Testing the harmonic approximation for a quadratic-plus-quartic potential in five dimensions

A particle in five dimensions has H = −∇² + V with V = r⁴/4 − r²/2 (ħ²/2m = 1). E₀ is its lowest energy. Let C be the estimate of E₀ from the harmonic approximation at the minimum of V + 2/r², the effective potential of the reduced radial equation. Prove or refute the claim E₀ ≥ C.

Bounds are rounded outwards (lower ones down, upper ones up). Gaps and percentages come from the rounded numbers as printed.

The ground state has no node, so work among radial states. Here ∇²ψ = ψ″ + 4ψ′/r, with weight r⁴.

With the centrifugal term, r⁴/4 − r²/2 + 2/r² has its least value 1 at r = √2, where its second derivative in r is 8. So C = 1 + 2 = 3.

For real W(r), integrating ‖ψ′ + Wψ‖² by parts gives H = A†A + U, with A = d/dr + W and U = V + div W − W², where div W = W′ + 4W/r (it is enough to treat ψ that vanish near r = 0). As A†A ≥ 0, E₀ ≥ inf U, and a number lies under U if the difference can be written with no negative term. With W = br² + a, U = (1/4 − b²)r⁴ − (2ab + 1/2)r² + 6br − a² + 4a/r, and inf U is largest near a = 0.364 and b = 0.472. For W = 7r²/15 + 11/30,
  div W = 14r/5 + 22/(15r) and W² = 49r⁴/225 + 77r²/225 + 121/900
  U = 29r⁴/900 − 379r²/450 + 14r/5 − 121/900 + 22/(15r)
  r(U − 33/10) = 29r⁵/900 − 379r³/450 + 14r²/5 − 3091r/900 + 22/15 = (r − 5/4)²[(r − 2)²(29r/900 + 377/1800) + 17r/960 + 167/1800] + (1/64)(r − 9/10)² + r/25600 + 1/57600 ≥ 0
so E₀ ≥ 33/10 = 3.3. That exceeds C, so the claim is true here.

Upper bound. The mean energy of any trial state is at least E₀. The state ψ = e^(−ar²/2) has ⟨rⁿ⁺²⟩/⟨rⁿ⟩ = (n + 5)/(2a), and kinetic energy 5a/2. So ⟨H⟩ = 5a/2 + 35/(16a²) − 5/(4a), which has a minimum near a = 1.07, and a = 1 gives E₀ ≤ 5/2 + 35/16 − 5/4 = 55/16 = 3.4375.

A more flexible state does better. Take ψ = (1 + 2r²/3)φ with φ = e^(−3r²/4), so that ψ′/φ = −r³ − r/6. Averaging over the normalized φ², ⟨rⁿ⁺²⟩/⟨rⁿ⟩ = (n + 5)/3, so ⟨r²⟩ = 5/3, ⟨r⁴⟩ = 35/9, ⟨r⁶⟩ = 35/3 and ⟨r⁸⟩ = 385/9. Then
  norm = ⟨4r⁴/9 + 4r²/3 + 1⟩ = 140/81 + 20/9 + 1 = 401/81
  kinetic = ⟨r⁶ + r⁴/3 + r²/36⟩ = 35/3 + 35/27 + 5/108 = 1405/108
  potential = ⟨r⁸/9 + r⁶/9 − 5r⁴/12 − r²/2⟩ = 385/81 + 35/27 − 175/108 − 5/6 = 1165/324
and E₀ ≤ (1405/108 + 1165/324)/(401/81) = 1345/401 < 3.3542.

So 3.3000 ≤ E₀ ≤ 3.3542, a gap of 1.5% of the zero-point energy (3.60). Numerically (uncertified) E₀ ≈ 3.34722. On the same scale the lower bound misses it by 1.3%, and the upper bounds 3.4375 and 3.3542 by 2.5% and 0.19%. C = 3 lies below the numerical E₀ by 9.6% of that scale.